A lower bound from overlapping impurity models for a 16-site piece of the square lattice in the Hubbard model

The sites, with one orbital each, lie on a square grid:

             1   2
 3   4   5   6   7   8
 9  10      11  12  13  14
                    15  16

The 20 nearest-neighbour bonds are 1–2, 3–4–5–6–7–8, 9–10, 11–12–13–14, 15–16, 1–6, 2–7, 3–9, 4–10, 6–11, 7–12, 8–13, 13–15 and 14–16. The Hamiltonian is H = −Σ tᵢⱼhᵢⱼ + U Σ nᵢ↑nᵢ↓, where hᵢⱼ = Σσ (c†ᵢσ cⱼσ + h.c.) hops along a bond. The hopping tᵢⱼ is 0.5 on 2–7, and 1 on the other bonds, with U = 1.

We bound E₀, the lowest energy of this finite lattice model with 14 electrons, by writing H as small impurity models plus free electrons.

Bounds are rounded outwards (lower ones down, upper ones up). Gaps and their percentages come from the printed numbers.

The one-electron levels are ±2.757, ±2.222, ±1.998, ±1.214, ±0.908, ±0.643, ±0.115 and 0 (twice), so 14 free electrons close a shell below a gap of 0.115. The best determinant found, with Sᶻ = 1, gives −16.648 and a matrix-product state of bond dimension 320 gives E₀ ≤ −16.865. The difference, 0.217, serves as the correlation energy.

Let P be the spin-summed density matrix of free electrons at a temperature τ. For τ = 0.2, the best of seven tried for single sites, the chemical potential is −0.20 and the occupations, each rounded from its full value, are over 1.99 (×3), 1.99, 1.94, 1.80, 0.80, 0.54 (×2), 0.35, 0.03, 0.01 and under 0.01 (×4). In P, site i is tied to just one other orbital, its bath fᵢ ∝ Σ Pᵢⱼcⱼ over j ≠ i. Since n↑n↓ = 0.5(n − 1)² + 0.5(n − 1), we take from H, for each site, the two-orbital piece 0.5(nᵢ − 1)² − vΣσ(c†ᵢσfᵢσ + h.c.) + a(nᵢ − 1) + b(Σσ f†ᵢσfᵢσ − 1), with fᵢ normalized. What remains has no interaction, and the lowest energies of all the parts add up to a lower bound, although the fᵢ overlap. A piece's lowest energy is taken over all electron numbers. Below, fᵢ is row i of 100P, rounded and without its smallest entries, for the first of the equivalent sites; v, a and b are tuned; and the slack is the piece's mean in the symmetry-averaged trial state less its bound.

sites | fᵢ ∝ | v | a | b | energy ≥ | slack
1 | 79c₂ + 42c₆ − 17c₁₂ − 11c₈ − 9c₄ + 8c₇ + 7c₉ − 7c₁₃ + 7c₁₆ + 5c₁₄ + 5c₁₅ | 0.34 | 0.15 | 0.02 | −0.4802 | 0.040
2 | 79c₁ − 22c₁₁ − 21c₅ + 21c₇ + 8c₆ − 8c₁₂ − 7c₄ + 7c₉ + 6c₈ + 4c₃ + 4c₁₀ | 0.29 | 0.03 | −0.1 | −0.3874 | 0.042
3, 10 | 57c₉ + 40c₄ + 23c₁₀ − 7c₆ + 4c₂ + 4c₁₂ | 0.18 | 0.13 | −0.17 | −0.2185 | 0.065
4 | 66c₅ + 40c₃ + 40c₁₀ − 12c₁₁ + 10c₉ − 9c₁ − 7c₂ + 7c₆ + 7c₁₃ − 6c₇ − 6c₁₂ − 5c₁₆ + 4c₈ | 0.29 | −0.02 | −0.19 | −0.3916 | 0.055
5 | 66c₄ + 53c₆ − 33c₉ − 21c₂ − 18c₁₂ − 3c₁₃ + 3c₁₄ + 3c₁₅ + 3c₁₆ | 0.39 | 0.4 | 0.29 | −0.5731 | 0.022
6 | 53c₅ + 47c₁₁ + 42c₁ + 33c₇ − 16c₁₃ + 11c₁₆ + 8c₂ − 7c₃ + 7c₄ − 7c₉ − 7c₁₀ + 7c₁₂ − 5c₈ | 0.31 | 0.07 | −0.07 | −0.4253 | 0.058
7 | 63c₈ + 33c₆ + 31c₁₂ + 21c₂ + 12c₁₃ − 12c₁₄ − 12c₁₅ − 12c₁₆ + 8c₁ − 6c₄ + 4c₉ + 4c₁₁ | 0.2 | 0.04 | −0.19 | −0.2413 | 0.070
8 | 63c₇ + 47c₁₃ − 38c₁₁ − 20c₁₆ − 11c₁ + 8c₁₂ + 6c₂ − 5c₆ + 4c₄ − 3c₉ | 0.29 | 0.1 | −0.04 | −0.3884 | 0.038
9 | 57c₃ + 57c₁₀ − 33c₅ + 10c₄ + 8c₁₁ + 7c₁ + 7c₂ − 7c₆ + 6c₁₂ − 5c₁₃ + 4c₇ + 4c₁₆ − 3c₈ | 0.28 | 0.1 | −0.09 | −0.3758 | 0.051
11 | 67c₁₂ + 47c₆ − 38c₈ − 22c₂ − 12c₄ + 8c₉ + 4c₇ | 0.4 | 0.36 | 0.3 | −0.5894 | 0.020
12 | 67c₁₁ + 40c₁₃ + 31c₇ − 18c₅ − 17c₁ − 15c₁₆ − 8c₂ + 8c₈ + 7c₆ − 6c₄ + 6c₉ + 4c₃ + 4c₁₀ | 0.28 | −0.04 | −0.16 | −0.3683 | 0.052
13 | 47c₈ + 40c₁₂ + 39c₁₄ + 39c₁₅ − 16c₆ + 12c₇ + 12c₁₆ − 7c₁ + 7c₄ − 5c₉ − 3c₅ | 0.24 | 0.02 | −0.2 | −0.3080 | 0.072
14, 15 | 57c₁₆ + 39c₁₃ + 23c₁₅ − 12c₇ + 5c₁ + 3c₅ | 0.18 | 0.13 | −0.18 | −0.2207 | 0.091
16 | 57c₁₄ + 57c₁₅ − 20c₈ − 15c₁₂ − 12c₇ + 12c₁₃ + 11c₆ + 7c₁ − 5c₄ + 4c₉ + 3c₅ | 0.23 | 0.12 | −0.11 | −0.2919 | 0.066

The 16 pieces add up to at least −5.6991. H's one-body matrix less theirs has eigenvalues e = −2.0241, −1.4345, −1.1579, −0.5006, −0.3420, −0.2267, −0.2256, −0.2245, −0.2220, −0.2210, −0.2198, 0.0380, 0.6299, 1.5346, 1.7220 and 2.2642, and the remainder is Σ e(n − 1) over those orbitals, plus (U/2)(14 − 16) = −1. With 14 electrons Σ e(n − 1) is at least −11.213, so E₀ ≥ −1 − 11.213 − 5.6991 = −17.9121. The 16 pieces' slacks add up to 0.898, which is 86% of the 1.0471 between this and the upper bound. The pieces take so much hopping that the gap at the Fermi level shrinks from 0.115 to almost nothing in the remainder.

With P unrounded, τ sets how far the baths reach. A piece can also be a bond with its baths (orthogonalized to it and each other), any one-body terms and tuned shares of U. Each bound is found and verified in about 0.3 s for sites and 2.0 s for bonds, and gaps are shares of the correlation energy.

τ | neighbours' share of Σ Pᵢⱼ², i ≠ j | E₀ ≥ from 16 sites | gap | E₀ ≥ from 20 bonds | gap
0.1 | 83% | −17.930 | 491% | −17.461 | 275%
0.2 | 86% | −17.889 | 472% | −17.456 | 272%
0.3 | 89% | −17.994 | 520% | −17.453 | 271%
0.5 | 94% | −18.184 | 608% | −17.451 | 270%
0.7 | 96% | −18.298 | 660% | −17.468 | 278%
1 | 98% | −18.401 | 708% | −17.492 | 289%
2 | 99.7% | −18.511 | 759% | −17.523 | 303%

Without baths, the bounds and gaps are −19.712 (1312%) for sites, −18.814 (898%) for bonds and −18.367 (692%) for triples. At best, −17.451 ≤ E₀ ≤ −16.865. At other U, the best of those temperatures give:

U | best determinant | E₀ ≤ | τ | E₀ ≥ from sites | gap | τ | E₀ ≥ from bonds | gap
0.5 | −18.102 | −18.163 | 0.1 | −18.667 | 826% | 0.2 | −18.423 | 426%
2 | −13.910 | −14.754 | 0.3 | −16.819 | 245% | 1 | −15.742 | 117%
4 | −9.970 | −11.768 | 0.7 | −15.464 | 206% | 1 | −13.341 | 87%
8 | −6.790 | −8.827 | 2 | −13.777 | 243% | 2 | −11.134 | 113%